Completing the square for H₅⁴⁺ as a bow tie

Nucleus 1 (charge 1) is at (0,0,0); nuclei 2,3 (charge 1) are at height z = 2.5, 1.25 from the z axis, at azimuths 0° and 180°; nuclei 4,5 (charge 1) are at height z = −2.5, 1.25 from the z axis, at azimuths 0° and 180°. They are held fixed. An electron in ℝ³, at distances r₁, …, r₅ from them, has H = −½Δ − 1/r₁ − … − 1/r₅ in atomic units. We bound its ground energy E from below by an inequality that holds point by point.

Bounds are rounded outwards (lower ones down, upper ones up). Gaps, and the percentages of them closed, come from the printed numbers.

For any real vector field F, ‖∇ψ + Fψ‖² ≥ 0 shows that E is at least the infimum of W = V + ½div F − ½|F|², V being H's potential. With unit vectors uᵢ pointing away from the nuclei, div uᵢ = 2/rᵢ. So F = u₁ + u₂ + u₃ + u₄ + u₅ cancels V exactly, but reaches |F| = 5 far away and proves only E ≥ −12.5.

The point group D₂h makes the sites within {2–5} equivalent. The distances are
site | to 1 | to 2 | to 3 | to 4 | to 5
1 | 0 | 2.80 | 2.80 | 2.80 | 2.80
2 | 2.80 | 0 | 2.5 | 5 | 5.59

Keep those cusps but let F = Σ fᵢuᵢ weaken with tᵢ = rᵢ/(rᵢ + 3). Then V + ½div F = Σ [(fᵢ − Zᵢ)/rᵢ + ½uᵢ·∇fᵢ], Zᵢ being the charges. Tuning the coefficients, and then searching among round ones nearby, gives
f₁ = 1 + 0.5t₁ − 0.5t₁² + 3.5t₁(t₂+t₃+t₄+t₅),
f₂ = 1 − 3t₂ − 5.5t₂² + 3t₂t₁ + t₂t₃ + t₂t₄ − t₂t₅,
and the others by symmetry. Far away every t is 1, so Σ fᵢ = 15 + 4×(−3.5) = 1 and W = −0.5. At some nearer points, in floating point, with W from the two rounded columns before it:
point | all tᵢ | all fᵢ | V + ½div F | ½F² | W
midway 2–3 | 0.45 0.29 0.29 0.63 0.63 | 4.07 0.13 0.13 −1.83 −1.83 | −1.773 | 0.133 | −1.906
midway 1–2 | 0.32 0.32 0.43 0.56 0.58 | 3.21 −0.08 −0.74 −1.60 −1.67 | −1.789 | 0.106 | −1.895
midway 2–4 | 0.29 0.45 0.54 0.45 0.54 | 3.15 −0.89 −1.46 −0.89 −1.46 | −1.460 | 0.589 | −2.049
3 beyond 2, seen from the centroid | 0.66 0.50 0.61 0.72 0.74 | 7.05 −0.59 −1.35 −2.15 −2.16 | −0.822 | 0.544 | −1.366
At a nucleus W stays finite, but can depend on the direction of approach: −1.75 at 1 and −1.88 ± 0.14 at 2. The lowest value that a search finds is −2.085, at the distances 2.3, 1.8, 1.7, 4.8, 4.8 from the nuclei. Points prove nothing between them, so interval arithmetic covers space, up to symmetry, with about 200000 boxes, and proves W ≥ −2.09 in all of them and beyond. Hence E ≥ −2.09.

W is concave in the coefficients, so tuning them is a convex problem. The proved floors below come from unrounded coefficients, tuned with a penalty on their size and a margin far away to spare boxes; the last column is the optimum without those, on sample points and uncertified. If ten million boxes give no proof, the penalty is raised, and the table counts only the last try. Gaps are measured from the top of −1.9798 ≤ E ≤ −1.9773, which 18 Sturmian shells give in 1.7 s.
terms in fᵢ | coefficients | E ≥ | gap/(−E) | boxes | time | optimum
tᵢ | 2 | −2.9 | 47% | 2000 | 0.5 s | −2.88
up to tᵢ² | 4 | −2.62 | 33% | 50000 | 0.5 s | −2.60
up to tᵢ⁴ | 8 | −2.21 | 12% | 100000 | 0.5 s | −2.18
up to tᵢ², tᵢtⱼ | 9 | −2.046 | 3.5% | 1000000 | 3.0 s | −2.044
up to tᵢ³, tᵢtⱼ | 11 | −2.016 | 2.0% | 2000000 | 4.8 s | −2.012
up to tᵢ⁴, tᵢtⱼ, tᵢ²tⱼ, tᵢtⱼ² | 23 | −2.005 | 1.4% | 2000000 | 6.7 s | −1.994

From the optimum −2.60, two more powers of tᵢ close 67% of the gap, and the products tᵢtⱼ instead close 89%. In the second row, 63% of the optimum's Lagrange multipliers sit within 0.15 of {2–5}, where W swings over −1.74 ± 0.86 with the direction. With the products that swing is ± 0.26. Leaving out one product and its symmetric partners lowers the optimum −2.044 to −2.107 for t₁t₂ (2.80 apart), but widens the fourth row's optimal gap by under a fifth for t₂t₃ (2.5 apart), t₂t₄ (5 apart) or t₂t₅ (5.59 apart).